Two-electron density-matrix bounds for xenon tetrafluoride (XeF₄) with Xe–F1 at 2.3 Å, (4e, 4o)

The model geometry is planar D4h, with these bond lengths in Å: each Xe–F 1.92. From there Xe–F1 is set to 2.3 Å, the pieces moving rigidly. H is the Coulomb Hamiltonian of 4 electrons in the 4 natural orbitals of a ¹A₁ CASSCF/def2-SVP (core potential on Xe) solution, with 29 inner orbitals (13 a₁, 2 a₂, 6 b₁, 8 b₂) kept full. This finite model is defined by its integrals in double precision, and its lower bounds say nothing about the continuum.

Orbitals (C2v labels; main atomic weights):
1 (a₁): σ*(Xe–F3, Xe–F4); F3/F4 2p 82%
2 (a₁): mixed; F1 2p 63%, F2 2p 17%
3 (a₁): σ*(Xe–F1, Xe–F2); Xe 5p 47%, F1 2p 28%
4 (b₂): σ*(Xe–F3, Xe–F4); Xe 5p 57%, F3/F4 2p 33%

The determinant Φ with occupations |2200⟩ lies at −725.2616 hartree. E is H's lowest singlet eigenvalue, in millihartree (mEh) from there, and −E will be called the correlation energy. How closely does each positivity condition bound E, and what does it forbid?

Energy bounds are rounded outwards (lower ones down, upper ones up). The gaps and percentages that follow come from the printed numbers, and are rounded up where marked ≤ and down where marked ≥.

⟨H⟩ is linear in the one- and two-electron density matrices (the moments), so its minimum under conditions that every state obeys is a lower bound, here certified in interval arithmetic. The minimizing moments are called the optimum. With annihilators a, occupations n = a†a and their total N, ⟨B†B⟩ ≥ 0 for any linear combination B of monomials aa (D), a†a† (Q) or a†a (G). For aaa (T1) or a†aa (T2), the three-electron terms cancel in ⟨B†B + BB†⟩ ≥ 0. The moments are spin-invariant, and obey the sum rules ⟨X(N − 4)⟩ = ⟨XS_z⟩ = 0 for X = 1 or a†a. So the 4 electrons form 3 singlet and 3 triplet pairs, as do the 4 holes. The 53 distinct moments fill blocks of these sizes.
operators | A₁ | B₂
D, Q, spin 0 | 7 | 3
D, Q, spin 1 | 3 | 3
G, spin 0 | 10 | 6
G, spin 1 | 10 | 6
T1, spin 1/2 | 11 | 9
T1, spin 3/2 | 1 | 3
T2, spin 1/2 | 36 | 28
T2, spin 3/2 | 12 | 12

H couples Φ by V = 201 mEh to a function with occupations |2020⟩ that lies Δ = 596 above it, so those two alone reach about Δ/2 − √(V² + Δ²/4) = −61. Full CI (12 ¹A₁ functions) gives a state Ψ with the leading weights |2200⟩ 0.890, |2020⟩ 0.080, |0202⟩ 0.022, |1102⟩ 0.0041, |0022⟩ 0.0021, |1120⟩ 0.0013 and occupations 1.947, 1.829, 0.168, 0.056. Ψ proves E ≤ −90.1823 and is numerically exact, so a lower bound's gap to that is its own slack. Among cheaper upper bounds, CISD (9 functions) gives −86.6 and CISDT (11 functions) gives −86.8.

In the ladder, Pauli caps each spin orbital at one electron. An eigenvalue is the least value of a condition's mean square over B with coefficients of norm 1, and the last column has those below −10⁻⁵ of the next two conditions, at each optimum.
conditions | E ≥ | gap | gap over −E | seconds | eigenvalues
D | −785 | 694.8177 | 770% | 0.01 | Q −1.0, G −2.0
D+Pauli | −785 | 694.8177 | 770% | 0.01 | Q −1.0, G −2.0
DQ | −101.55 | 11.3677 | 13% | 0.01 | G −0.036, T1 −0.037
DG | −90.845 | 0.6627 | 0.73% | 0.01 | Q −0.042, T1 −0.033
DQG | −90.3244 | 0.1421 | 0.16% | 0.02 | T1 −0.00032, T2 −0.0012
DQG+T1 | −90.2421 | 0.0598 | 0.066% | 0.02 | T2 −0.0010
DQG+T2 | −90.1824 | 0.0001 | ≤ 0.00012% | 0.04 | –
DQG+T1+T2 | −90.1824 | 0.0001 | ≤ 0.00012% | 0.07 | –

The D+Pauli optimum violates Q, for example on orbital 1 [σ*(Xe–F3, Xe–F4)]. For B = a†₁↑a†₁↓, B†B = (1−n₁↑)(1−n₁↓) = 1 − n₁↑ − n₁↓ + n₁↑n₁↓ has the mean 0.024 in Ψ, but −0.793 in that optimum. In all, Q closes 98% of the D+Pauli gap. Imposing this inequality alone gives E ≥ −547, or 35% of the gain from Q.

The DQ optimum violates G, for example on orbital 4 [σ*(Xe–F3, Xe–F4)]. For B = a†₄↑a₄↓, B†B = (1−n₄↑)n₄↓ = n₄↓ − n₄↑n₄↓ has the rounded mean 0.000 in Ψ, but −0.018 in that optimum. In all, G closes 99% of the DQ gap. Imposing this inequality alone gives E ≥ −92.76, or 78% of the gain from G.

The DG optimum violates Q, for example on orbitals 1 [σ*(Xe–F3, Xe–F4)], 2 [mixed] and 3 [σ*(Xe–F1, Xe–F2)]. Take B₁ = a†₃↑a†₃↓, B₂ = a†₂↑a†₂↓ and B₃ = a†₁↑a†₁↓.
rounded mean of | Ψ | DG
B₁†B₁ = (1−n₃↑)(1−n₃↓) = 1 − n₃↑ − n₃↓ + n₃↑n₃↓ | 0.916 | 0.914
B₂†B₂ = (1−n₂↑)(1−n₂↓) = 1 − n₂↑ − n₂↓ + n₂↑n₂↓ | 0.083 | 0.081
B₃†B₃ = (1−n₁↑)(1−n₁↓) = 1 − n₁↑ − n₁↓ + n₁↑n₁↓ | 0.024 | 0.021
B₁†B₂ = a₃↓a₃↑a†₂↑a†₂↓ = a†₂↑a†₂↓a₃↓a₃↑ | −0.274 | −0.277
B₁†B₃ = a₃↓a₃↑a†₁↑a†₁↓ = a†₁↑a†₁↓a₃↓a₃↑ | −0.006 | −0.026
B₂†B₃ = a₂↓a₂↑a†₁↑a†₁↓ = a†₁↑a†₁↓a₂↓a₂↑ | 0.004 | −0.032
For B = B₁ + 3B₂ + 2B₃, the last column gives ⟨B†B⟩ = 0.914 + 9×0.081 + 4×0.021 − 6×0.277 − 4×0.026 − 12×0.032 = −0.423, against 0.139 in Ψ. In all, Q closes 79% of the DG gap. Imposing this 3×3 block alone gives E ≥ −90.572, or 52% of the gain from Q. All of Q on these 3 orbitals gives E ≥ −90.403, or 85% of that gain.

The DQG optimum violates T1, for example on orbitals 1 [σ*(Xe–F3, Xe–F4)], 2 [mixed] and 4 [σ*(Xe–F3, Xe–F4)]. Take B₁ = a₄↑a₂↓a₁↑ and B₂ = a₄↑a₁↓a₁↑ (braces are anticommutators).
rounded mean of | Ψ | DQG
{B₁†, B₁} = n₁↑n₂↓n₄↑ + (1−n₁↑)(1−n₂↓)(1−n₄↑) = 1 − n₁↑ − n₂↓ − n₄↑ + n₁↑n₂↓ + n₁↑n₄↑ + n₂↓n₄↑ | 0.00272 | 0.00267
{B₂†, B₂} = n₁↑n₁↓n₄↑ + (1−n₁↑)(1−n₁↓)(1−n₄↑) | 0.00025 | 0.00040
{B₁†, B₂} = [n₁↑n₄↑ − (1−n₁↑)(1−n₄↑)]a†₂↓a₁↓ = −(1 − n₁↑ − n₄↑)a†₂↓a₁↓ | 0.00081 | 0.00114
In the last column the cross term's size exceeds the Cauchy–Schwarz limit √(0.00267×0.00040) = 0.00103. For B = B₁ − 2B₂, ⟨B†B + BB†⟩ = 0.00267 + 4×0.00040 − 4×0.00114 = −0.00029, against 0.00048 in Ψ. In all, T1 closes 58% of the DQG gap. Imposing this 2×2 block alone gives E ≥ −90.3174, or 8.5% of the gain from T1. All of T1 on these 3 orbitals gives E ≥ −90.3173, or 8.6% of that gain.

The DQG optimum violates T2, for example on orbitals 1 [σ*(Xe–F3, Xe–F4)], 2 [mixed] and 4 [σ*(Xe–F3, Xe–F4)]. Take B₁ = a†₂↓a₄↓a₂↑ and B₂ = a†₂↓a₄↓a₁↑.
rounded mean of | Ψ | DQG
{B₁†, B₁} = n₂↑(1−n₂↓)n₄↓ + (1−n₂↑)n₂↓(1−n₄↓) = n₂↓ − n₂↑n₂↓ + n₂↑n₄↓ − n₂↓n₄↓ | 0.00272 | 0.00270
{B₂†, B₂} = n₁↑(1−n₂↓)n₄↓ + (1−n₁↑)n₂↓(1−n₄↓) | 0.00027 | 0.00041
{B₁†, B₂} = [(1−n₂↓)n₄↓ − n₂↓(1−n₄↓)]a†₂↑a₁↑ = −(n₂↓ − n₄↓)a†₂↑a₁↑ | 0.00081 | 0.00117
In the last column the cross term's size exceeds the Cauchy–Schwarz limit √(0.00270×0.00041) = 0.00105. For B = B₁ − 2B₂, ⟨B†B + BB†⟩ = 0.00270 + 4×0.00041 − 4×0.00117 = −0.00034, against 0.00056 in Ψ. In all, T2 closes 99.9% of the DQG gap. Imposing this 2×2 block alone gives E ≥ −90.3209, or 2.5% of the gain from T2. All of T2 on these 3 orbitals gives E ≥ −90.3010, or 16% of that gain.

T2 closes 99.8% of the DQG+T1 gap. Its eigenvalue −0.0010 at that optimum belongs to B = 0.43 n₃↓a₂↑ + 0.43 n₃↑a₂↑ − 0.37 n₄↑a₁↑ − 0.37 n₄↓a₁↑ − 0.29 a†₂↓a₃↓a₃↑ + …

The optima's moments, here and above, are uncertified. In this selection, n with no arrow counts both spins, and S is an orbital's spin.
rounded mean of | Ψ | DQG+T1+T2 | DQG+T1 | DQG | DQ
n₁ | 1.947 | 1.947 | 1.947 | 1.947 | 1.927
n₂ | 1.829 | 1.829 | 1.829 | 1.829 | 1.861
n₃ | 0.168 | 0.168 | 0.168 | 0.168 | 0.139
n₄ | 0.056 | 0.056 | 0.056 | 0.056 | 0.073
a†₃↑a†₃↓a₂↓a₂↑ | −0.274 | −0.274 | −0.274 | −0.275 | −0.282
a†₄↑a†₄↓a₁↓a₁↑ | −0.151 | −0.151 | −0.152 | −0.152 | −0.222
a†₄↑a†₄↓a₂↓a₂↑ | −0.014 | −0.014 | −0.014 | −0.016 | −0.013
S₁·S₂ | −0.004 | −0.004 | −0.004 | −0.004 | 0.001

So −90.1824 ≤ E ≤ −90.1823. CISD provably holds at least 86.6/90.3244 ≥ 95.8% of the correlation energy by DQG, and 86.6/90.1824 ≥ 96.0% by DQG+T1+T2.